¹²³Pm in the d5/2–g7/2 shell model with pairing and quadrupole forces

¹²³Pm is modelled as eleven protons and twelve neutrons outside an inert ¹⁰⁰Sn core, in the finite basis of the orbits 1d5/2 and 0g7/2 at ε = 0 and 0.2 MeV. They interact only through isovector pairing of time-reversed states, with G = 0.2 MeV (so that a J = 0 pair in one orbit gains (j + ½)G), and the force −0.02 MeV·(r₁r₂/b²)² P₂(cos θ₁₂) between distinct nucleons, for oscillator orbitals of length b. Bound the ground-state energy E, the lowest of 2,947 levels.

Bounds are rounded outwards (lower ones down, upper ones up). Gaps come from the printed numbers, and each set of other percentages is rounded to sum to 100%, counting any unlisted rest.

Diagonal elements of the interaction V, in MeV:
d5/2–d5/2, J = 0…5: −0.74, −0.09, −0.01, 0.06, 0.07, −0.05
d5/2–g7/2, J = 1…6: −0.12, −0.05, 0.01, 0.08, 0.06, −0.06 (T = 0) and −0.12, −0.06, 0.02, 0.06, 0.06, −0.05 (T = 1)
g7/2–g7/2, J = 0…7: −0.94, −0.12, −0.07, −0.01, 0.05, 0.08, 0.05, −0.07
Between J = 0 pairs in d5/2, g7/2, V ≈ [−0.74, −0.70; −0.70, −0.94].

Average over all determinants of protons (d5/2)⁶ (g7/2)⁵, neutrons (d5/2)⁶ (g7/2)⁶. Pair counts times means of the unrounded V, isospin 0 then 1, are 21·(−0.0198) + 45·(−0.0123) for d5/2–d5/2, 33·(−0.0017) + 99·0.0017 for d5/2–g7/2 and 16.875·(−0.0160) + 38.125·(−0.0080) for g7/2–g7/2. With Σε = 2.2, this centroid gives E ≤ 0.77.

H is the sum over 253 pairs of V + (ε₁ + ε₂)/22, whose lowest eigenvalues, with their (J, T), are at least −1.543 (0, 1), −0.143 (1, 0), −0.122 (0, 1), −0.113 (1, 1), −0.105 (1, 0) and −0.095 (2, 1). So E ≥ 253·(−1.543) ≥ −390.38. By Sasaki's bound one pair state holds at most (23 − 1)/2 = 11 pairs, so filling the multiplets gives E ≥ 33·(−1.543) + 33·(−0.143) + 33·(−0.122) + 99·(−0.113) + 33·(−0.105) + 22·(−0.095) ≥ −76.41.

Minimizing ⟨H⟩ over two-body density matrices that obey necessary conditions gives a lower bound. Coupled to good angular momentum, the matrix has 43 entries, with ⟨T²⟩ ≥ 3/4. D, Q and G require ⟨O†O⟩ ≥ 0 for O = aa, a†a† and a†a, and T1 and T2 require ⟨O†O + OO†⟩ ≥ 0 for a†a†a† and a†a†a, in blocks labelled by the rank and isospin of O. Where a row's optimum clearly violates a block not yet imposed, one is named.
conditions | blocks, largest size | E ≥ | gap | violated eigenvalue | time
D | 14, 3 | −390.38 | 14441% | G(1, 0): −17 | 10 ms
DQ | 28, 3 | −14.25 | 458% | G(1, 0): −0.57 | 30 ms
DG | 30, 4 | −4.78 | 106% | Q(5, 0): −0.16 | 30 ms
DQG | 44, 4 | −3.21 | 48% | T2(7/2, 1/2): −0.037 | 50 ms
+T1 | 63, 17 | −3.21 | 48% | T2(7/2, 1/2): −0.037 | 0.2 s
+T2 | 84, 49 | −2.86 | 35% | – | 0.6 s
From above, Hartree–Fock (0.1 s) gives −0.22 and diagonalization (2,947 states, 0.5 s) gives −1.92. So −2.86 ≤ E ≤ −1.92 MeV, with the lower bound from the +T2 row, whose own certificate isn't printed. Gaps to that upper bound are shares of 2.69 MeV, the trial state's gain below the centroid.

In the trial state, the DQG certificate's squares make up its gap of 1.29 MeV (G 62%, Q 38%). Of its 16 G blocks, these matter most. Listed, from unrounded values, are the lowest eigenvalue at the DQ optimum, the MeV lost if the block is dropped, its squares' value in the trial state, and the main transitions in its leading square.
block | eigenvalue | loss | value | transitions
(5, 0) | −0.57 | 0.39 | 0.19 | 96% d5/2→d5/2
(3, 0) | −0.57 | 0.29 | 0.19 | 60% g7/2→g7/2, 24% d5/2→d5/2, 10% g7/2→d5/2
(1, 0) | −0.57 | 0.28 | 0.05 | 41% g7/2→d5/2, 26% d5/2→d5/2, 22% d5/2→g7/2
(6, 0) | −0.53 | 0.26 | 0.07 | 64% g7/2→d5/2, 36% d5/2→g7/2
(7, 0) | −0.57 | 0.20 | 0.20 | 100% g7/2→g7/2
(4, 0) | −0.53 | 0.082 | 0.05 | 62% g7/2→d5/2, 38% d5/2→g7/2
(2, 0) | −0.53 | 0.022 | 0.02 | 64% g7/2→d5/2, 36% d5/2→g7/2

The orbits' occupations (uncertified), and the number of pairs in the fullest J = 0 isotriplet, with I the total spin:
optimum | d5/2 | g7/2 | pairs | ⟨I²⟩
DQ | 10.03 | 12.97 | 11.92 | −194.9
DQG | 10.44 | 12.56 | 4.43 | 0.0
+T1 | 10.44 | 12.56 | 4.43 | 0.0
+T2 | 10.20 | 12.80 | 4.32 | 0.4
Hartree–Fock | 11.39 | 11.61 | 2.70 | 22.6
diagonalization | 10.65 | 12.35 | 3.89 | 15.8
The +T2 optimum is still no state, as an odd number of nucleons has ⟨I²⟩ ≥ 3/4.

The lowest level of each of these spins, with the same H, has these two lower bounds and upper bound:
I | DQG | +T2 | E ≤
1/2 | −3.21 | −2.86 | −0.61
3/2 | −3.21 | −2.83 | −0.76
5/2 | −3.20 | −2.78 | −1.84
7/2 | −3.19 | −2.72 | −1.92
9/2 | −3.18 | −2.62 | −0.80
11/2 | −3.13 | −2.49 | −0.81
13/2 | −3.07 | −2.33 | −0.57
These figures can't order I = 1/2, 3/2, 5/2, 9/2, 11/2 or 13/2 against I = 7/2.